Raising a 2-RDM bound without knowing the answer: one N=O bond and two lone pairs of nitroxyl with its O–N–H angle at 135°

Nitroxyl (HNO, SMILES N=O), with its O–N–H angle set to 135°. It lies in the xy plane. Bond lengths in Å: N–O 1.20. We keep 8 electrons in 6 localized RHF/6-31G orbitals, and freeze the other 8. Filled in the mean field: 1 = σ(N–O), 2 = sp(O), 3 = πz(N–O), 4 = p(O). Empty: 5 = πz*(N–O), 6 = σ*(N–O).

H = Σ h_pq E_pq + ½ Σ (pq|rs)(E_pq E_rs − δ_qr E_ps), where E_pq = a_p†a_q + b_p†b_q, and a and b annihilate up and down electrons. Our bounds are for this finite model, defined by these rounded integrals, with h_pq = h_qp, (pq|rs) = (qp|rs) = (rs|pq) and all others zero. Repulsion integrals under 3 were replaced by their mean field. All energies are in millihartree.
h11 = −5740, h22 = −5408, h33 = −4508, h44 = −5108, h55 = −4065, h66 = −4208, h12 = −390, h14 = 60, h16 = 728, h24 = −5, h26 = 103, h35 = 815, h46 = −16
(11|11) = 896, (11|22) = 566, (11|33) = 621, (11|44) = 648, (11|55) = 621, (11|66) = 802, (22|22) = 875, (22|33) = 565, (22|44) = 754, (22|55) = 528, (22|66) = 585, (33|33) = 565, (33|44) = 568, (33|55) = 566, (33|66) = 599, (44|44) = 802, (44|55) = 530, (44|66) = 629, (55|55) = 613, (55|66) = 624, (66|66) = 777
(12|12) = 22, (13|13) = 61, (14|14) = 51, (15|15) = 28, (16|16) = 204, (23|23) = 70, (24|24) = 130, (25|25) = 64, (26|26) = 53, (34|34) = 24, (35|35) = 193, (36|36) = 30, (45|45) = 18, (46|46) = 34, (56|56) = 41
(11|12) = 31, (11|14) = −11, (11|16) = −35, (11|26) = −82, (11|35) = −30, (22|12) = −5, (22|14) = −4, (22|16) = −165, (22|24) = 5, (22|26) = 67, (22|35) = −214, (22|46) = 4, (33|12) = 21, (33|14) = −7, (33|16) = −44, (33|26) = −33, (33|35) = −56, (44|12) = 38, (44|14) = −9, (44|16) = −169, (44|26) = −9, (44|35) = −177, (44|46) = 7, (55|12) = 8, (55|14) = −7, (55|16) = 11, (55|26) = −40, (55|35) = 13, (66|12) = 15, (66|14) = −11, (66|16) = −26, (66|26) = −60, (66|35) = −23
(12|16) = −34, (12|26) = −23, (12|35) = −23, (13|23) = 31, (13|25) = −34, (13|36) = −4, (13|56) = 45, (14|24) = 48, (14|46) = −36, (15|23) = −18, (15|25) = 10, (15|36) = 28, (15|56) = 5, (16|26) = −20, (16|35) = 153, (16|46) = −5, (23|25) = −65, (23|36) = −16, (23|56) = 16, (24|46) = −29, (25|36) = 9, (25|56) = −22, (26|35) = −28, (34|45) = −20, (35|46) = −4

We want a good lower bound on the energy E of the lowest singlet, and will compare with a trial state only at the end. The variational 2-RDM (two-electron reduced density matrix) lower bound, or bootstrap, is a semidefinite program. Its unknowns are the one- and two-body moments (expectation values), and it minimizes ⟨H⟩ under conditions that the true state meets. The moments that it finds, the minimizer, need not be those of any state. They can be taken real, and averaged over spin rotations and the changes of orbitals' signs that leave H unchanged. We start with the sum rules ⟨N⟩ = 8, ⟨E_pq N⟩ = 8⟨E_pq⟩ and ⟨S²⟩ = 0, and with ⟨O†O⟩ ≥ 0 for every O that removes two electrons (the P condition), adds two (Q) or moves one (G). At each step we try further conditions, going on to larger ones, up to a limit, if none gains much. We shortlist them by their results, and from that list keep the cheapest that gains at least two thirds as much as the best.

For orbital 1, say, α1 = a1†a1, β1 = b1†b1, α1′ = 1 − α1, n1 = E11, m1 = 2 − n1, S1 is its spin, and z1, s1 and d1 project on zero, single and double occupation. Numbers are computed in floating point unless they are called proved. Proved bounds are rounded outwards. Unproved energies and gains can be off by 1 in their last digit, as we round them so that they add up. Working uses the printed numbers, an expectation value given without working uses the unrounded moments, and a 0 may be a small number rounded.

Step 1. P, Q and G give −24314.004. We show a few of the moments, rounded, in units of 10⁻⁵.
moment | meaning | minimizer
n5 | electrons in πz*(N–O) | 11294
m3 | holes in πz(N–O) | 10960
n6 | electrons in σ*(N–O) | 2686
m3n5 | holes in πz(N–O) times electrons in πz*(N–O) | 20719
m1n6 | holes in σ(N–O) times electrons in σ*(N–O) | 3488
n5n6 | electrons in πz*(N–O) times electrons in σ*(N–O) | 1989
S3·S5 | spin correlation of πz(N–O) and πz*(N–O) | −789
S1·S6 | spin correlation of σ(N–O) and σ*(N–O) | −710
S1·S3 | spin correlation of σ(N–O) and πz(N–O) | −482
E53² | a pair from πz(N–O) to πz*(N–O) | −42098
E61E53 | electrons from σ(N–O) to σ*(N–O) and from πz(N–O) to πz*(N–O) | −19968
E61² | a pair from σ(N–O) to σ*(N–O) | −14392

Erdahl's T1 condition is ⟨O†O + OO†⟩ ≥ 0 for any sum O of products of three annihilators. The three-body terms cancel. T2 is like T1, but for products of a creator followed by two annihilators. The negative eigenvalues of the whole T1 matrix, over spin orbitals, add up to −1853 in those units, with most weight on products of the orbitals 156 (14%), 356 (13%), 135 (13%) and 166 (9%). Those of T2 add up to −16477, led by 5†35 (6%), 3†35 (5%), 3†16 (4%) and 3†15 (4%).

To find the numbered tests, we scan thousands of simple inequalities at the minimizer, and pick a few that it breaks, favouring short ones with a large estimated gain.

(1) X = β4′ + α5 − α4′ takes integer values, so X(X − 1) ≥ 0.
⟨½X(X − 1)⟩ = ⟨α4′ − α4′β4′ − α4′α5 + β4′α5⟩ = 105 − 87 − 84 + 48 = −18, which is impossible.

(2) The spin of σ(N–O) can couple to p(O) only while that holds one electron, and S1·S4 is −¾ in a singlet and ¼ in a triplet. So S1·S4 ≤ ¼ s4.
⟨¼ s4 − S1·S4⟩ = ¼(36) − 30 = −21, which is impossible.

Braces limit O to some orbitals. Three sets in braces give the orbitals for each of O's three factors. Doublet or quartet limits O to that spin. We can ask that a few orbitals have a positive reduced density matrix, with only the electron numbers and spins that the other orbitals can complete. Its higher moments are new unknowns, shared with any other condition on those orbitals.
A condition's cost is its number of Lagrange multipliers: one for an equation or inequality, and r(r + 1)/2 for each spin block with r rows, which makes 2034 for P, Q and G. Its least eigenvalue is that of its matrix at the current minimizer, in the moments' units, with a row for each distinct product of operators. Its gain is the rise in the bound when we add it and solve again. A density matrix has a row for each allowed state. Higher moments are chosen to make the least eigenvalue as large as possible, even where kept conditions share them.
To search for good orbitals for a type of condition, we estimate the gains of many choices, solve with up to three of the most promising, and list the best. Other candidates may just take the orbitals of a numbered test. In all we solve with 18 conditions, and list 9.
condition | cost | least eigenvalue | gain
(1) alone | 1 | – | 0.015
density matrix of {1,4} | 15 | −11 | 0.039
density matrix of {4,5} | 15 | −4.4 | 0.015
(2) for every choice of orbitals | 30 | – | 0.037
T1 on {1,2,6} | 37 | −23 | 0.028
T2 on {1,2,6}†{3,5}{3,5} | 84 | −185 | 0.231
density matrix of {1,2,6} | 91 | −6.4 | 0.399
doublet T1 on {3,5}{3,5}{1,2,5,6} | 105 | −159 | 0.242
quartet T2 on {1,2,6}†{1,6}{3,5,6} | 120 | −63 | 0.386
We keep the density matrix of {1,2,6}, and the bound rises to −24313.605.

Step 2. From here on we mostly pick moments that have changed a lot, or that a test below depends on.
moment | meaning | last minimizer | minimizer
m4 | holes in p(O) | 209 | 257
z4 | p(O) empty | 87 | 102
S1·S4 | spin correlation of σ(N–O) and p(O) | 30 | 39
S4·S5 | spin correlation of p(O) and πz*(N–O) | −54 | −77
E53 | an electron from πz(N–O) to πz*(N–O) | 4393 | 4334

The negative eigenvalues of T1 add up to −1907, led by 356 (18%), 156 (16%), 135 (15%) and 155 (7%). Those of T2 add up to −15762, led by 5†35 (6%), 3†35 (6%), 3†15 (5%) and 5†36 (4%).

(3) The spin of p(O) can't pair fully with πz(N–O) and πz*(N–O) at once. They have spin j ≤ 1, and its product with a spin ½ is at least −(j + 1)/2. So S4·(S3 + S5) ≥ −s4.
⟨s4 + S3·S4 + S4·S5⟩ = 54 + (−24) + (−77) = −47, which is impossible.

(4) W = S4·S5 − 3 S1·S4 vanishes unless p(O) has an unpaired electron. If only orbital 5 has one too, W ≥ −¾, and if only 1 has, W ≥ −¾. If both have, W is −½ in the quartet and ½ ± ½√13 in the doublets. So, rounding down, W ≥ −(11/8) s4.
⟨(11/8) s4 + S4·S5 − 3 S1·S4⟩ = (11/8)(54) + (−77) − 3(39) ≈ −120, which is impossible.

(5) X = β4′ + α5 − α3′ − α4′ takes integer values, so X(X − 1) ≥ 0.
⟨½X(X − 1)⟩ = ⟨α3′ + α4′ + α3′α4′ − α3′β4′ − α3′α5 − α4′β4′ − α4′α5 + β4′α5⟩ = 5471 + 129 + 11 − 27 − 5449 − 102 − 107 + 56 = −18, which is impossible.

We solve with 16 conditions, and list 9.
condition | cost | least eigenvalue | gain
(5) alone | 1 | – | 0.012
density matrix of {1,4} | 15 | −13 | 0.037
T1 on {3,5}{3,5}{1,5,6} | 58 | −153 | 0.094
T2 on {1,2,6}†{3,5}{3,5} | 84 | −236 | 0.187
density matrix of {3,4,5} | 91 | −4.7 | 0.075
quartet T2 on {1,2,6}†{1,6}{3,5,6} | 120 | −59 | 0.293
(4) for every choice of orbitals | 120 | – | 0.064
quartet T2 on {1,5,6}†{1,5,6}{3,5,6} | 171 | −160 | 0.431
T1 on {1,3,5,6} | 220 | −181 | 0.195
We keep quartet T2 on {1,2,6}†{1,6}{3,5,6}, and the bound rises to −24313.312.

Step 3. The unit is now 10⁻⁴.
moment | meaning | last minimizer | minimizer
m4 | holes in p(O) | 26 | 16
n5 | electrons in πz*(N–O) | 1132 | 1119
S3·S5 | spin correlation of πz(N–O) and πz*(N–O) | −77 | −83
S4·S5 | spin correlation of p(O) and πz*(N–O) | −8 | 0
E61E53 | electrons from σ(N–O) to σ*(N–O) and from πz(N–O) to πz*(N–O) | −2006 | −2022

The negative eigenvalues of T1 add up to −155, led by 356 (18%), 156 (16%), 135 (14%) and 335 (6%). Those of T2 add up to −1290, led by 5†35 (8%), 3†35 (6%), 3†15 (5%) and 5†36 (5%).

(6) W = 3 S3·S5 − 5 S1·S5 vanishes unless πz*(N–O) has an unpaired electron. If only orbital 3 has one too, W ≥ −9/4, and if only 1 has, W ≥ −5/4. If both have, W is −½ in the quartet and −3 or 4 in the doublets. So W ≥ −3 s5.
⟨3 s5 + 3 S3·S5 − 5 S1·S5⟩ = 3(123) + 3(−83) − 5(32) = −40, which is impossible.

We solve with 15 conditions, and list 7.
condition | cost | least eigenvalue | gain
T2 on {1,6}†{3,5}{3,5} | 39 | −17 | 0.123
quartet T2 on {3,5}†{1,5,6}{3,5,6} | 78 | −14 | 0.266
density matrix of {1,3,5} | 91 | −1.5 | 0.277
quartet T2 on {1,5,6}†{1,5,6}{3,5,6} | 171 | −13 | 0.243
T1 on {1,3,5,6} | 220 | −11 | 0.135
doublet T1 on {3,6}{1,2,5,6}{1,3,5,6} | 465 | −18 | 0.448
density matrix of {1,3,5,6} | 507 | −1.7 | 1.499
We keep the density matrix of {1,3,5,6}, and the bound rises to −24311.813.

Step 4.
moment | meaning | last minimizer | minimizer
d5 | πz*(N–O) doubly occupied | 498 | 457
n5 | electrons in πz*(N–O) | 1119 | 1059
m3n5 | holes in πz(N–O) times electrons in πz*(N–O) | 2047 | 1922
E31E65 | electrons from σ(N–O) to πz(N–O) and from πz*(N–O) to σ*(N–O) | −502 | −471
E62E53 | electrons from sp(O) to σ*(N–O) and from πz(N–O) to πz*(N–O) | 867 | 937

The negative eigenvalues of T1 add up to −32, led by 356 (31%), 166 (8%), 155 (8%) and 235 (7%). Those of T2 add up to −450, led by 3†35 (8%), 5†35 (7%), 5†36 (4%) and 3†15 (3%).

T2′ extends T2 by letting each of its two squares add its own single annihilators, on any of the same orbitals, to O.
We solve with 26 conditions, and list 12. From a long list like this one we also drop some at random, but never the best of all.
condition | cost | least eigenvalue | gain
density matrix of {1,2,5} | 91 | −0.16 | 0.129
doublet T1 on {3,6}{1,2,5,6}{1,3,5,6} | 465 | −2.5 | 0.022
density matrix of {1,2,3,5} | 507 | −0.23 | 0.701
doublet T1 on {1,5,6}{1,5,6}{2,3,4,5,6} | 630 | −4.4 | 0.050
T2 on {1,3,5,6}†{1,5}{2,6} | 664 | −1.6 | 0.054
T1 on {1,5,6}{1,5,6}{2,3,4,5,6} | 685 | −4.4 | 0.050
T1 on {1,2,3,5,6} | 875 | −7.4 | 0.107
density matrices of {1,2,3,5} and {1,2,5,6} | 1014 | −0.26 | 0.777
T2′ on {1,2,3,5,6}†{5,6}{1,3,5} | 2470 | −16 | 0.356
doublet T1 | 2485 | −8.9 | 0.250
T2 on {1,2,3,5}†{3,5}{1,2,3,5,6} | 2486 | −9.4 | 0.179
T2′ on {1,2,3,5,6}†{1,2,3}{3,5,6} | 5380 | −24 | 0.551
The last addition has cut the gain of doublet T1 on {3,6}{1,2,5,6}{1,3,5,6} from 0.448 to 0.022. We keep the density matrix of {1,2,3,5}, and the bound rises to −24311.112.

Step 5.
moment | meaning | last minimizer | minimizer
n6 | electrons in σ*(N–O) | 265 | 256
S2·S6 | spin correlation of sp(O) and σ*(N–O) | −17 | −13
S3·S5 | spin correlation of πz(N–O) and πz*(N–O) | −91 | −97
E61E35 | electrons from σ(N–O) to σ*(N–O) and from πz*(N–O) to πz(N–O) | 556 | 534
E62E35 | electrons from sp(O) to σ*(N–O) and from πz*(N–O) to πz(N–O) | −251 | −226

The negative eigenvalues of T1 add up to −8, led by 166 (27%), 356 (26%), 466 (12%) and 355 (11%). Those of T2 add up to −141, led by 1†16 (4%), 3†16 (4%), 2†25 (4%) and 2†23 (3%).

We solve with 11 conditions, and list 7.
condition | cost | least eigenvalue | gain
density matrix of {2,3,5,6} | 507 | −0.16 | 0.152
T1 on {1,2,3,5,6} | 875 | −0.50 | 0.005
doublet T1 | 2485 | −1.6 | 0.065
all of T1 | 2695 | −1.6 | 0.065
T2′ on {1,2,3,5,6}†{1,3,5}{1,2,3,5,6} | 7705 | −3.2 | 0.400
all of T2 | 27531 | −5.4 | 0.626
all of T2′ | 30201 | −8.9 | 0.626
We keep all of T2, and the bound rises to −24310.486.

We stop here, as the conditions have grown too costly.

How much is still missing? The bound has risen by 3.518, while the sum of T2's negative eigenvalues, in units of 10⁻⁴, has gone from −1648 to 0. But that sum can't see what T2 itself misses, so a small one doesn't mean a small gap. To know, we need an upper bound.
A configuration lists the number of electrons in each orbital. The upper bound comes from a trial state, here the lowest singlet eigenvector, at −24310.469. Its main configurations, with their weights rounded down, are 222200 93.5%, 220220 4.2%, 121211 1.1%, 022202 0.38%, 221210 0.17%, 211211 0.16%. So the gap was 3.535 and is now 0.017, with over 99% of it closed.

These five additions cost 28756. Leaving out each addition in turn would lose 0.001, 0.000, 0.073, 0.013 and 0.626. So quartet T2 on {1,2,6}†{1,6}{3,5,6} could now be dropped. For comparison, P, Q and G would leave 1.924 with all of T1 at a cost of 2695, or 0.090 with all of T2′ at a cost of 30201.

For the conditions that we kept, the Lagrange multipliers write H as a constant plus terms with nonnegative expectation values (a sum-of-squares certificate, too long to print). Rounding them and the trial state, checking in exact arithmetic and rounding the result outwards proves −24310.487 ≤ E ≤ −24310.469.
Evaluating the certificate in the trial state shows where the remaining gap is, rounded so as to add up: 0.001 in Q, 0.001 in the density matrix of {1,3,5,6}, 0.002 in the density matrix of {1,2,3,5} and 0.013 in all of T2. The other conditions have under 0.001 each.